Local energies for Rydberg atoms with blockade on the complete bipartite graph of 3 + 4 sites

The bonds ⟨ij⟩ are 1–4, 1–5, 1–6, 1–7, 2–4, 2–5, 2–6, 2–7, 3–4, 3–5, 3–6, 3–7. Each atom is 0 or 1 (excited, at energy δ), and bonded atoms are never both excited. Each allowed flip has amplitude −g. Enclose the lowest eigenvalue E₀ for
  (a) g = 1; δ = 0
  (b) g = 1; δ = −1
  (c) g = 1 on sites 1, 2, 3 and 2 elsewhere; δ = 2

Bounds are rounded outwards (lower ones down, upper ones up). Percentages come from the rounded numbers as printed.

(a) No off-diagonal element is positive, so by Perron–Frobenius some ground state is nonnegative and has every symmetry. Up to the site permutations (4 5 6 7), (1 2), (1 3) and (4 5), the amplitudes (with their weights) are ψ₁ on 0000000 (1), ψ₂ on 1000000 (3), ψ₃ on 0001000 (4), ψ₄ on 1100000 (3), ψ₅ on 0001100 (6), ψ₆ on 1110000 (1), ψ₇ on 0001110 (4), ψ₈ on 0001111 (1). The weight w counts the configurations that share an amplitude. H is symmetric for the squared norm Σ wψ², and ⟨H⟩ = Σ wψ(Hψ)/Σ wψ². On the amplitudes, H acts as
  (Hψ)₁ = −3ψ₂ − 4ψ₃
  (Hψ)₂ = −ψ₁ − 2ψ₄
  (Hψ)₃ = −ψ₁ − 3ψ₅
  (Hψ)₄ = −2ψ₂ − ψ₆
  (Hψ)₅ = −2ψ₃ − 2ψ₇
  (Hψ)₆ = −3ψ₄
  (Hψ)₇ = −3ψ₅ − ψ₈
  (Hψ)₈ = −4ψ₇
The row sums are −7, −3, −4, −3, −4, −3, −4, −4, so E₀ ≥ −7 (Gershgorin).

For any positive ψ, the lowest level is a weighted average of the entry-by-entry ratios Hψ/ψ, as the overlap of ψ with that nonnegative ground state shows. So the least ratio is a lower bound (Barta), while ⟨H⟩ is an upper bound. ψ = (4, 2, 3, 2, 3, 2, 3, 3) gives Hψ = (−18, −8, −13, −6, −12, −6, −12, −12), with ratios of about −4.5, −4, −4.33, −3, −4, −3, −4, −4. The least gives E₀ ≥ −9/2 = −4.5, and ⟨H⟩ = (−72 − 48 − 156 − 36 − 216 − 12 − 144 − 36)/(16 + 12 + 36 + 12 + 54 + 4 + 36 + 9) = −720/179 ≤ −4.0223.

ψ = (19, 7, 14, 5, 13, 4, 13, 13) gives Hψ = (−77, −29, −58, −18, −54, −15, −52, −52), with ratios of about −4.05, −4.14, −4.14, −3.6, −4.15, −3.75, −4, −4. The least gives E₀ ≥ −54/13 ≥ −4.1539, and ⟨H⟩ = (−1463 − 609 − 3248 − 270 − 4212 − 60 − 2704 − 676)/(361 + 147 + 784 + 75 + 1014 + 16 + 676 + 169) = −6621/1621 ≤ −4.0845.

Hence −4.1539 ≤ E₀ ≤ −4.0845, a gap of 1.7% of the trial energy's depth below the best unsymmetrized configuration (at 0). Numerically (uncertified) E₀ ≈ −4.0886, so the lower bound has 94% of the slack.

(b) Now
  (Hψ)₁ = −3ψ₂ − 4ψ₃
  (Hψ)₂ = −ψ₁ − ψ₂ − 2ψ₄
  (Hψ)₃ = −ψ₁ − ψ₃ − 3ψ₅
  (Hψ)₄ = −2ψ₂ − 2ψ₄ − ψ₆
  (Hψ)₅ = −2ψ₃ − 2ψ₅ − 2ψ₇
  (Hψ)₆ = −3ψ₄ − 3ψ₆
  (Hψ)₇ = −3ψ₅ − 3ψ₇ − ψ₈
  (Hψ)₈ = −4ψ₇ − 4ψ₈
The row sums are −7, −4, −5, −5, −6, −6, −7, −8, so E₀ ≥ −8.

ψ = (2, 1, 2, 1, 3, 1, 4, 6) gives Hψ = (−11, −5, −13, −5, −18, −6, −27, −40), with ratios of about −5.5, −5, −6.5, −5, −6, −6, −6.75, −6.67. The least gives E₀ ≥ −27/4 = −6.75, and ⟨H⟩ = (−22 − 15 − 104 − 15 − 324 − 6 − 432 − 240)/(4 + 3 + 16 + 3 + 54 + 1 + 64 + 36) = −1158/181 ≤ −6.3977.

ψ = (3, 1, 4, 1, 6, 1, 9, 14) gives Hψ = (−19, −6, −25, −5, −38, −6, −59, −92), with ratios of about −6.33, −6, −6.25, −5, −6.33, −6, −6.56, −6.57. The least gives E₀ ≥ −46/7 ≥ −6.5715, and ⟨H⟩ = (−57 − 18 − 400 − 15 − 1368 − 6 − 2124 − 1288)/(9 + 3 + 64 + 3 + 216 + 1 + 324 + 196) = −1319/204 ≤ −6.4656.

Hence −6.5715 ≤ E₀ ≤ −6.4656, a gap of 4.3% of the trial energy's depth below the best unsymmetrized configuration (at −4). Numerically E₀ ≈ −6.4767, so the lower bound has 90% of the slack.

(c) Now
  (Hψ)₁ = −3ψ₂ − 8ψ₃
  (Hψ)₂ = −ψ₁ + 2ψ₂ − 2ψ₄
  (Hψ)₃ = −2ψ₁ + 2ψ₃ − 6ψ₅
  (Hψ)₄ = −2ψ₂ + 4ψ₄ − ψ₆
  (Hψ)₅ = −4ψ₃ + 4ψ₅ − 4ψ₇
  (Hψ)₆ = −3ψ₄ + 6ψ₆
  (Hψ)₇ = −6ψ₅ + 6ψ₇ − 2ψ₈
  (Hψ)₈ = −8ψ₇ + 8ψ₈
The row sums are −11, −1, −6, 1, −4, 3, −2, 0, so E₀ ≥ −11.

ψ = (5, 1, 3, 1, 2, 1, 2, 2) gives Hψ = (−27, −5, −16, 1, −12, 3, −4, 0), with ratios of about −5.4, −5, −5.33, 1, −6, 3, −2, 0. The least gives E₀ ≥ −6, and ⟨H⟩ = (−135 − 15 − 192 + 3 − 144 + 3 − 32)/(25 + 3 + 36 + 3 + 24 + 1 + 16 + 4) = −32/7 ≤ −4.5714.

ψ = (19, 3, 11, 1, 7, 1, 5, 4) gives Hψ = (−97, −15, −58, −3, −36, 3, −20, −8), with ratios of about −5.11, −5, −5.27, −3, −5.14, 3, −4, −2. The least gives E₀ ≥ −58/11 ≥ −5.2728, and ⟨H⟩ = (−1843 − 135 − 2552 − 9 − 1512 + 3 − 400 − 32)/(361 + 27 + 484 + 3 + 294 + 1 + 100 + 16) = −3240/643 ≤ −5.0388.

Hence −5.2728 ≤ E₀ ≤ −5.0388, a gap of 4.6% of the trial energy's depth below the best unsymmetrized configuration (at 0). Numerically E₀ ≈ −5.0758, so the lower bound has 84% of the slack.